Second-order bounds on the occupation of 17a′ in triplet HOAs

HOAs lies in the yz plane, with z pointing from O to As and H on the +y side. It has O–H = 0.97 Å, O–As = 1.80 Å and ∠HOAs = 112°. Ĥ is the Coulomb Hamiltonian of 12 electrons (30 more are frozen) in 9 orbitals: 12a′² 13a′² 14a′² 5a″² 15a′² 16a′¹ 6a″¹ of Hartree–Fock (ROHF) in cc-pVDZ, and the 2 virtual combinations closest to the STO-3G space. Its rounded integrals define a finite-basis problem, not the continuum one. Energies are in Eh, with totals counted from E(ROHF) = −2309.600 Eh. The spin-averaged Fock levels are 12a′ −1.324 (76% on O), 13a′ −0.757 (56% on As), 14a′ −0.617 (64% on O), 5a″ −0.518 (93% on O), 15a′ −0.486 (55% on O), 16a′ −0.142 (97% on As), 6a″ −0.130 (94% on As), 17a′ 0.302 (67% on As) and 18a′ 0.580 (59% on H). Percentages are uncertified weights of orbitals on atoms and, below, of vectors in excitations i → a of the ROHF determinant (only the largest are listed).

ψ is the lowest of 1722 ³A″ states (in Cs), and A is the occupation of 17a′, the number of electrons in that orbital. Operators are projected on these states. Enclose ⟨A⟩ in ψ with a width quadratic in the error of the trial states φ: configuration interaction truncated by excitation rank. A sharp floor under the second level may be used. Bounds are rounded outwards. Widths are taken from the printed bounds; other table entries, intermediate steps and diagnostics use unrounded values.

As exceptions, shares of the width and ratios quoted in the text come from the printed numbers. The bound s on the sine of φ's angle to ψ is rounded up.

The one-electron matrix of A has the rounded eigenvalues 0 (×8), 1. Filling the unrounded ones from either end with 7 up spins and 5 down spins gives A₋ = 0 ≤ A ≤ A₊ = 2. The second ³A″ level (91% 15a′ → 16a′), rounded down, is β = 0.149. A verified Cholesky factorization of Ĥ − β plus a rank-one term proves that only ψ lies below it (this step needs the whole matrix, and is not timed below). Let E and a be the means in φ, r = (Ĥ − E)φ, σ = ‖r‖ and f = (A − a)φ. By Temple and Eckart, the sine of φ's angle to ψ is at most s = σ/√(σ² + (β − E)²).

For x ⊥ φ, subtracting [Ĥ, |x⟩⟨φ| − |φ⟩⟨x|] from A leaves ⟨A⟩ unchanged since ψ is an eigenstate (the hypervirial theorem). In φ, the mean becomes a′ = a − 2⟨r, x⟩ and the spread ρ = ‖f − Kx‖, where K is Ĥ − E projected off φ. Splitting ψ along and across φ then puts ⟨A⟩ between a′ ∓ 2sρ + s²(A∓ − a′ ∓ 2σ‖x‖), and solving Kx ≈ f removes the term linear in s.

CISDTQ has E = −0.0548 and σ = 0.01174, so s = 0.01174/√(0.01174² + 0.2038²) ≈ 0.0576. It has a = 0.03726, ‖f‖ = 0.2428 and ⟨r, f⟩ = 0. On f, K has mean 1.3196 and root mean square 1.4270, so the best multiple is x = (1.3196/1.4270²) f = 0.648 f, with ρ = 0.2428×√(1 − (1.3196/1.4270)²) ≈ 0.0924. With x minimizing ρ among m vectors f, Kf, …:
m | ms | ρ | ‖x‖ | a′ | 2sρ | lower | upper
0 | – | 0.243 | 0 | 0.03726 | 0.0279 | 0.009 | 0.072
1 | 7 | 0.0924 | 0.157 | 0.03726 | 0.0106 | 0.026 | 0.055
2 | 13 | 0.0437 | 0.203 | 0.03740 | 0.00502 | 0.032 | 0.049
4 | 19 | 0.0196 | 0.224 | 0.03733 | 0.00225 | 0.034 | 0.047
8 | 27 | 0.00434 | 0.238 | 0.03735 | 0.000500 | 0.0367 | 0.0444
16 | 38 | 0.000229 | 0.241 | 0.03735 | 2.63×10⁻⁵ | 0.0371 | 0.0439
32 | 59 | 6.67×10⁻⁷ | 0.241 | 0.03735 | 7.68×10⁻⁸ | 0.0372 | 0.0439

At m = 16 the bounds are 0.03735 − 2.63×10⁻⁵ − 0.00331×(0.037 + 0.0056) and 0.03735 + 2.63×10⁻⁵ + 0.00331×(1.963 + 0.0056). The two terms in ρ are then 0.77% of the width, against 89% at m = 0. The last x is 47% 15a′² → 17a′², 9.6% 5a″ 15a′ → 6a″ 17a′ and 7.6% 13a′ → 17a′, and its largest contributions to a′ − a are 1.1×10⁻⁵ (13a′ 14a′ 5a″ 15a′² → 6a″ 17a′² 18a′²), 7.8×10⁻⁶ (14a′² 5a″ 15a′² → 6a″ 17a′² 18a′²) and 6.8×10⁻⁶ (12a′ 13a′ 14a′ 5a″ 15a′ → 6a″ 17a′² 18a′²).

Diagonalization gives 0.037364, from which these errors are counted. Each row uses the first m within 15% of its best width, and the last column divides its width by 0.0374, the distance from ROHF's 0 to the uncertified true 0.0374 (A₋ or A₊ marks a bound no better than that):
φ | dimension | σ | s | error of a | of the last a′ | width at m = 0 | m used | lower | upper | relative width
ROHF | 1 | 0.305 | 0.899 | −0.037 | −0.037 | 1.7 | 0 | A₋ | 1.7 | 45
CIS | 32 | 0.303 | 0.896 | −0.035 | −0.036 | 1.7 | 0 | A₋ | 1.7 | 45
CISD | 250 | 0.0742 | 0.345 | −0.0042 | −0.0014 | 0.43 | 4 | 0.01 | 0.29 | 7.5
CISDT | 824 | 0.0521 | 0.249 | −0.0017 | −0.00051 | 0.28 | 4 | 0.02 | 0.17 | 4.0
CISDTQ | 1449 | 0.0117 | 0.0576 | −0.00010 | −1.8×10⁻⁵ | 0.063 | 16 | 0.0371 | 0.0439 | 0.18
CISDTQ5 | 1698 | 0.000678 | 0.00333 | −4.1×10⁻⁷ | −6.1×10⁻⁸ | 0.0034 | 16 | 0.037362 | 0.037388 | 0.00070

For ROHF and CIS the commutator gains less than 15%. From CIS to CISDTQ5, s falls 270-fold, the plain width 500-fold and the corrected one 65000-fold. The largest changes of occupation from ROHF are 13a′ −0.014, 14a′ −0.016, 15a′ −0.028, 17a′ +0.037 and 18a′ +0.025 (uncertified).

Changing ∠HOAs from 112°, with new orbitals, CISDTQ5 gives:
∠HOAs | ROHF | range | s | m | ρ | a′ | lower | upper
90° | 0 | [0, 2] | 0.0030 | 16 | 0.00019 | 0.040266 | 0.040264 | 0.040285
120° | 0 | [0, 2] | 0.0036 | 16 | 0.00019 | 0.036242 | 0.036240 | 0.036269
140° | 0 | [0, 2] | 0.0043 | 16 | 0.00022 | 0.032911 | 0.032908 | 0.032948
160° | 0 | [0, 2] | 0.0053 | 16 | 0.00030 | 0.028377 | 0.028372 | 0.028434

So ⟨A⟩ falls at each step from 90° to 160°.